An electron in a tetragonal nanocrystal with 14 facets

In nm, the crystal is cut out by x ≤ 2, z ≤ 4 and x + y + z ≤ 5, with their images under all sign changes and the exchange of x and y. Bound the lowest eigenvalue λ of the continuum −∇² with hard walls, and the confinement energy 38.1λ/m meV for an effective mass of m = 0.2 electron masses.

Bounds are rounded outwards (lower ones down, upper ones up). Gaps, percentages and energies in meV come from the printed bounds.

facet | copies | corners | area | distance from (0, 0, 0) | copies×area/distance
x = 2 | 4 | (2, −2, −1), (2, 0, −3), (2, 2, −1), (2, 2, 1), (2, 0, 3), (2, −2, 1) | 16 | 2 | 32
z = 4 | 2 | (0, −1, 4), (1, 0, 4), (0, 1, 4), (−1, 0, 4) | 2 | 4 | 1
x + y + z = 5 | 8 | (2, 2, 1), (0, 2, 3), (0, 1, 4), (1, 0, 4), (2, 0, 3) | 7√3/2 | 5√3/3 | 84/5

The volume is 128/3 + 16/3 + 140/3 = 284/3, and a ball of that volume has a lower level (Faber–Krahn), so λ ≥ 1.234. A trial state that is constant on scaled copies of the surface gives λ ≤ π²Σ(area/distance)/(3×volume) ≈ π²×49.800/(3×94.667), at most 1.731.

The section at height z or −z has the area S = 16 for 0 ≤ z ≤ 1, 14 + 4z − 2z² for 1 ≤ z ≤ 3 and 50 − 20z + 2z² for 3 ≤ z ≤ 4. By Faber–Krahn in the plane it costs at least V = (2.4048255…)²π/S, so the lowest level of −f″ + Vf is a lower bound. With each slab's least V, integrate −f″ + Vf = 1.35f downwards from f(4) = 0:

down to z | largest S | V ≥ | −f′/f
3.75 | 3.125 | 5.81 | 4.36
3.5 | 4.500 | 4.03 | 2.46
3.25 | 6.125 | 2.96 | 1.79
3 | 8.000 | 2.27 | 1.40
2.75 | 9.875 | 1.83 | 1.13
2.5 | 11.50 | 1.57 | 0.923
2.25 | 12.88 | 1.41 | 0.762
2 | 14.00 | 1.29 | 0.628
1.75 | 14.88 | 1.22 | 0.514
1.5 | 15.50 | 1.17 | 0.415
1.25 | 15.88 | 1.14 | 0.328
1 | 16.00 | 1.13 | 0.252
0.75 | 16.00 | 1.13 | 0.185
0.5 | 16.00 | 1.13 | 0.124
0.25 | 16.00 | 1.13 | 0.067
0 | 16.00 | 1.13 | 0.011

With no node and f still growing at the middle, λ ≥ 1.35. Among states even under x → −x, y → −y and z → −z, Liu's Crouzeix–Raviart bound (10386 faces) puts the first two levels above 1.40 and 2.87. Given the second, Lehmann–Goerisch turns each Ritz upper bound into a lower one, here with polynomials on 62 tetrahedra:

degree | functions | lower | upper | gap/upper | time
2 | 84 | 1.465 | 1.502 | 2.5% | 10 ms
3 | 281 | 1.4825 | 1.4837 | 0.081% | 30 ms
4 | 664 | 1.48305 | 1.48327 | 0.015% | 0.1 s
6 | 2236 | 1.483159 | 1.483185 | 0.0018% | 0.4 s

With 1.483159 ≤ λ ≤ 1.483185, the energy is 282.541 to 282.547 meV, of which Faber–Krahn proves 83% and the slices 91%. The lowest level that is odd under x → −x lies in [3.3975, 3.3992], by the same method, so it is 364.67 to 365.01 meV higher. The lowest level that is odd under z → −z lies in [2.18599, 2.18666], by the same method, so it is 133.88 to 134.02 meV higher.